Building Bazley's bound for ¹Σ⁺, ³Σ⁺ and ³Π in FBe¹¹⁺ at R = 0.3 bohr

Two electrons move in the continuum around fixed nuclei: F and Be are a distance R apart, where R = 0.3. In atomic units Ĥ = h₁ + h₂ + 1/r₁₂, with h = −∇²/2 − 9/r_F − 4/r_Be. Energies omit the nuclear repulsion, 36/0.3 = 120. The point group is C∞v, of whose rotations about the z axis only multiples of 45° are used to sort the states. In each of the sectors ¹Σ⁺ (totally symmetric), ³Σ⁺ and ³Π (transforming like x), the levels are E₀ ≤ E₁ ≤ …, with each multiplet counted once. Which configurations carry the lower bound on E₀?

Bounds are rounded outwards (lower ones down, upper ones up). Gaps and percentages come from the printed numbers.

The states of h below −7.1 are counted by the eigenvalues above 1 of its Birman–Schwinger kernel. Expanding that in 1300 Sturmians, with a bound on the rest, shows that eigenvalue number 15 is at most 0.891, so there are only 14: 6×σ + 3×π + δ. Gaussian orbitals |i⟩ approximate those, and 4×σ + 3×π + δ more, marked °, allow for correlation. Bounds on their residuals prove h ≥ Σ eᵢ|i⟩⟨i| − 7.1(1 − P), where P projects on all 26. These are the main ones used below, with their radius about the centre of charge, their mean inverse distance from each kind of centre (which shows where they sit) and their e:

orbital | √⟨r²⟩ | ⟨1/r_F⟩ | ⟨1/r_Be⟩ | e
1σ | 0.202 | 8.88 | 3.70 | −54.335
2σ | 0.374 | 3.54 | 5.04 | −25.466
1π | 0.481 | 2.73 | 2.39 | −18.643
3σ | 0.631 | 2.54 | 1.74 | −16.451
4σ | 0.95 | 1.49 | 1.78 | −10.321
2π | 0.85 | 1.47 | 1.50 | −9.533
3π | 1.1 | 1.29 | 1.18 | −8.649
6σ | 1.3 | 1.21 | 0.95 | −7.903
7σ° | 0.80 | 2.52 | 3.79 | −3.567
4π° | 0.97 | 1.93 | 1.55 | −3.337
9σ° | 0.67 | 5.59 | 2.79 | 1.152
6π° | 0.35 | 6.33 | 3.12 | 22.995
10σ° | 0.31 | 9.94 | 4.65 | 25.553

Without repulsion a configuration has its bare energy, the sum of its e. A state with an electron outside P is only known to lie above −54.335 − 7.1 = −61.435, a ceiling on every bound from these orbitals. Bazley's projection restores part of the repulsion: by Cauchy–Schwarz, 1/r₁₂ is at least the operator that is (Q r₁₂ Q)⁻¹ on a set Q of configurations and 0 elsewhere, so that replacement lowers every level. A bound is set either by an eigenvalue of the matrix inside Q or by something left outside. Q starts from the lowest configuration. Each later step adds the lowest one outside if that holds the bound down, and otherwise the one that gains most at that step. The first few give a certificate: with their bare energies D on a diagonal and a rounded matrix M ≥ Q r₁₂ Q, completing squares in D + M⁻¹ − x leaves as many negative ones as there are eigenvalues below x. That is done with the exact M⁻¹ and shown rounded, without terms under 0.0005, and rounding M and x can leave it a little below the table's row for the same configurations. The conclusions use each table's last row, and not these short certificates.

¹Σ⁺ has 10·11/2 (σ⊗σ) + 6·7/2 (π⊗π) + 2·3/2 (δ⊗δ) = 79 configurations. From above, 128 correlated Gaussians give −103.2216, which leaves 5.4484 to recover from bare (1σ)².

added to Q | its bare energy | bound set by | E₀ ≥ | recovered
(1σ)² | −54.335 − 54.335 = −108.670 | Q's matrix | −104.554 | 75.5%
1σ 3σ | −54.335 − 16.451 = −70.786 | Q's matrix | −104.441 | 77.6%
1σ 9σ° | −54.335 + 1.152 = −53.183 | Q's matrix | −104.327 | 79.7%
1σ 6σ | −54.335 − 7.903 = −62.238 | Q's matrix | −104.213 | 81.8%
1σ 2σ | −54.335 − 25.466 = −79.801 | Q's matrix | −104.155 | 82.9%
1σ 10σ° | −54.335 + 25.553 = −28.782 | Q's matrix | −104.102 | 83.8%
1σ 7σ° | −54.335 − 3.567 = −57.902 | Q's matrix | −104.076 | 84.3%
all 79 |  | Q's matrix | −103.650 | 92.1%

For the first three, with x = −104.35:

rows of M | rows of M⁻¹, to four decimals | diagonal of D + M⁻¹ − x
0.244  −0.063  −0.044 | 4.3349  0.5640  0.5041 | 0.0149
−0.063  0.587  −0.115 | 0.5640  1.8562  0.4700 | 35.4202
−0.044  −0.115  0.507 | 0.5041  0.4700  2.1227 | 53.2897

The quadratic form is about 53.290(v₃ + 0.009v₁ + 0.009v₂)² + 35.416(v₂ + 0.016v₁)² + 0.0013v₁². Outside Q nothing is below 1σ 2σ at −79.801, so E₀ ≥ −104.35, against the table's −104.327.

³Σ⁺ has 10·9/2 (σ⊗σ) + 6·5/2 (π⊗π) + 2·1/2 (δ⊗δ) = 61 configurations. From above, 256 correlated Gaussians give −77.1869, which leaves 2.6141 to recover from bare 1σ 2σ.

added to Q | its bare energy | bound set by | E₀ ≥ | recovered
1σ 2σ | −54.335 − 25.466 = −79.801 | Q's matrix | −77.537 | 86.6%
1σ 4σ | −54.335 − 10.321 = −64.656 | Q's matrix | −77.493 | 88.3%
1σ 7σ° | −54.335 − 3.567 = −57.902 | Q's matrix | −77.442 | 90.2%
1σ 10σ° | −54.335 + 25.553 = −28.782 | Q's matrix | −77.407 | 91.6%
2σ 3σ | −25.466 − 16.451 = −41.917 | Q's matrix | −77.383 | 92.5%
2σ 9σ° | −25.466 + 1.152 = −24.314 | Q's matrix | −77.359 | 93.4%
2σ 6σ | −25.466 − 7.903 = −33.369 | Q's matrix | −77.343 | 94.0%
all 61 |  | Q's matrix | −77.231 | 98.3%

For the first three, with x = −77.45:

rows of M | rows of M⁻¹, to four decimals | diagonal of D + M⁻¹ − x
0.443  −0.092  −0.061 | 2.3626  0.3086  0.2988 | 0.0116
−0.092  0.930  −0.233 | 0.3086  1.2100  0.4160 | 14.0040
−0.061  −0.233  0.723 | 0.2988  0.4160  1.5424 | 21.0904

The quadratic form is about 21.090(v₃ + 0.014v₁ + 0.020v₂)² + 13.996(v₂ + 0.022v₁)² + 0.0008v₁². Outside Q nothing is below 1σ 3σ at −70.786, so E₀ ≥ −77.45, against the table's −77.442.

³Π has 10·6 (σ⊗π) + 6·2 (π⊗δ) = 72 configurations. From above, 256 correlated Gaussians give −70.6274, which leaves 2.3506 to recover from bare 1σ 1π.

added to Q | its bare energy | bound set by | E₀ ≥ | recovered
1σ 1π | −54.335 − 18.643 = −72.978 | Q's matrix | −70.965 | 85.6%
1σ 3π | −54.335 − 8.649 = −62.984 | Q's matrix | −70.903 | 88.3%
1σ 4π° | −54.335 − 3.337 = −57.672 | Q's matrix | −70.837 | 91.1%
1σ 6π° | −54.335 + 22.995 = −31.340 | Q's matrix | −70.811 | 92.2%
1π 3σ | −18.643 − 16.451 = −35.094 | Q's matrix | −70.791 | 93.0%
1σ 2π | −54.335 − 9.533 = −63.868 | Q's matrix | −70.780 | 93.5%
1π 9σ° | −18.643 + 1.152 = −17.491 | Q's matrix | −70.773 | 93.8%
all 72 |  | Q's matrix | −70.661 | 98.6%

For the first three, with x = −70.845:

rows of M | rows of M⁻¹, to four decimals | diagonal of D + M⁻¹ − x
0.498  −0.132  −0.079 | 2.1548  0.3595  0.3245 | 0.0218
−0.132  1.062  −0.300 | 0.3595  1.1049  0.4199 | 8.9659
−0.079  −0.300  0.857 | 0.3245  0.4199  1.3438 | 14.5168

The quadratic form is about 14.517(v₃ + 0.022v₁ + 0.029v₂)² + 8.954(v₂ + 0.039v₁)² + 0.0008v₁². Outside Q nothing is below 1σ 2π at −63.868, so E₀ ≥ −70.845, against the table's −70.837.

Taking out of the full Q every configuration with an orbital of one symmetry lowers the bounds by:

orbitals | ¹Σ⁺ | ³Σ⁺ | ³Π
σ | 5.020 (to bare (1σ)²) | 2.570 (to bare 1σ 2σ) | 2.317 (to bare 1σ 1π)
π | 0.181 | 0.029 | 2.317 (to bare 1σ 1π)
δ | 0.003 | under 0.001 | 0.028

The full bounds took 5.9 s. In the vector that attains each (uncertified), the slack comes from the projected repulsion and from replacing h by e. Those two parts reach from the unrounded bound up to that vector's own true energy, and so need not add up to the gap to the Gaussians' upper bound. That gap is also given relative to the ionization energy (the ion's ground energy, from a separate trial function, less this level's upper bound: −54.331 + 103.221 = 48.890 for ¹Σ⁺, −54.331 + 77.186 = 22.855 for ³Σ⁺, −54.331 + 70.627 = 16.296 for ³Π).

sector | leading weights | true − projected repulsion | ⟨h₁ + h₂⟩ − bare | gap
¹Σ⁺ | (1σ)² 0.998, 1σ 2σ 0.00066, 1σ 3σ 0.00058 | 5.3621 − 4.9341 = 0.4280 | 0.0173 | 0.4284 (0.88%)
³Σ⁺ | 1σ 2σ 0.998, 1σ 4σ 0.00070, 1σ 7σ° 0.00031 | 2.5747 − 2.5381 = 0.0366 | 0.0128 | 0.0441 (0.19%)
³Π | 1σ 1π 0.996, 1σ 3π 0.0023, 1σ 4π° 0.00079 | 2.2979 − 2.2697 = 0.0282 | 0.0079 | 0.0336 (0.21%)